Driven two-mode Jaynes–Cummings model with a Stark term: bounds on ⟨σz⟩

A doublet (σz = ±1, σ₊ = σ₋† = |↑⟩⟨↓|) couples to untruncated oscillators a and b. In units of a's quantum,
H = a†a + b†b + σz + 0.1σz a†a + 0.6(abσ₊ + a†b†σ₋) + 0.25(σ₊ + σ₋).
Enclose ⟨σz⟩ in the lowest of the states that H connects to |0,1,↓⟩ (no quanta in a, one in b).

Bounds are rounded outwards (lower ones down, upper ones up), and pivots are rounded down. Widths come from the printed numbers.

abσ₊ annihilates |0,1,↓⟩, and σ₊ and a†b†σ₋ alternately generate |0,1,↓⟩, |0,1,↑⟩, |1,2,↓⟩, |1,2,↑⟩, |2,3,↓⟩, …. In this chain d(n) = ⟨n|H|n⟩ and β(n) = ⟨n−1|H|n⟩², counting sites from 0.
|j,j+1,↓⟩: d(2j) = j + (j+1) − 1 − 0.1j = 1.9j, β(2j) = 0.36j(j+1).
|j,j+1,↑⟩: d(2j+1) = j + (j+1) + 1 + 0.1j = 2.1j + 2, β(2j+1) = 0.0625.
Thus d = 0, 2, 1.9, 4.1, 3.8, 6.2, 5.7, 8.3, … and β = 0, 0.0625, 0.72, 0.0625, 2.16, 0.0625, 4.32, 0.0625, ….

The lowest state is a trial state for H + εσz, whose lowest level therefore obeys E(ε) ≤ E(0) + ε⟨σz⟩. So E(0) is needed from above, and E(±ε) from below. The state ψ = (100, −15, 7) has Σψ² = 10274 and Σdψ² = 450 + 93.1 = 543.1, and the links subtract 2(1500√0.0625 + 105√0.72) ≥ 928.1, so ⟨H⟩ ≤ (543.1 − 928.1)/10274 ≤ −0.0374. Its own value of σz, (−10000 + 225 − 49)/10274 ≈ −0.956, is no bound.

For ε = 0.05, d(2j) = 1.9j − 0.05 and d(2j+1) = 2.1j + 2.05. For any weight q > 0, a link can lower the energy by at most qψ(n)² + (β/q)ψ(n−1)², by a completed square. So H ≥ diag R, with R(n) = d(n) − q(n) − β(n+1)/q(n+1) and q(0) = 0. The weights q(2j) = 0.9(j+1) and q(2j+1) = 2.5 give, for n ≥ 1,
R(2j) = 1.9j − 0.05 − 0.9(j+1) − 0.025 = j − 0.975,
R(2j+1) = 2.1j + 2.05 − 2.5 − 0.4(j+1) = 1.7j − 0.85.
Beyond site 3, R(n) ≥ R(4) = 1.025 ≥ x = −0.0857, so there the pivots of H − x, eliminated inwards by p(n) = d(n) − x − β(n+1)/p(n+1), are at least q(n). From q(4) = 2.7, rounding down:
p(3): 4.2357 − 2.16/2.7 → 3.4357
p(2): 1.9357 − 0.0625/3.4357 → 1.9175
p(1): 2.1357 − 0.72/1.9175 → 1.7602
p(0): 0.0357 − 0.0625/1.7602 → 0.0001
All are positive, so E(0.05) ≥ −0.0857.

For ε = −0.05, d(2j) = 1.9j + 0.05 and d(2j+1) = 2.1j + 1.95. The same q gives R(2j) = j − 0.875 and R(2j+1) = 1.7j − 0.95. Beyond site 3, R(n) ≥ R(4) = 1.125 ≥ x = 0.0099, and from q(4) = 2.7:
p(3): 4.0401 − 2.16/2.7 → 3.2401
p(2): 1.9401 − 0.0625/3.2401 → 1.9208
p(1): 1.9401 − 0.72/1.9208 → 1.5652
p(0): 0.0401 − 0.0625/1.5652 → 0.0001
So E(−0.05) ≥ 0.0099.

Hence ⟨σz⟩ ≥ (−0.0857 + 0.0374)/0.05 = −0.966 and ⟨σz⟩ ≤ (−0.0374 − 0.0099)/0.05 = −0.946. With more digits in the energies:
last site kept | ε | lower | upper | width/range of σz
1 | ±0.1 | −1.04 | −0.87 | 0.085
1 | ±0.01 | −1.70 | −0.21 | 0.75
1 | ±0.001 | −8.4 | 6.5 | 7.5
3 | ±0.1 | −0.961 | −0.950 | 0.0055
3 | ±0.01 | −0.9580 | −0.9538 | 0.0021
3 | ±0.001 | −0.972 | −0.940 | 0.016
6 | ±0.1 | −0.961 | −0.950 | 0.0055
6 | ±0.01 | −0.9565 | −0.9554 | 5.5e-4
6 | ±0.001 | −0.95598 | −0.95587 | 5.5e-5

The curvature −E″(0) ≈ 0.10 adds about 0.10|ε| to the width at small ε, while errors in the energies are divided by |ε|. From the row with last site 6 and ε = ±0.001, −0.95598 ≤ ⟨σz⟩ ≤ −0.95587.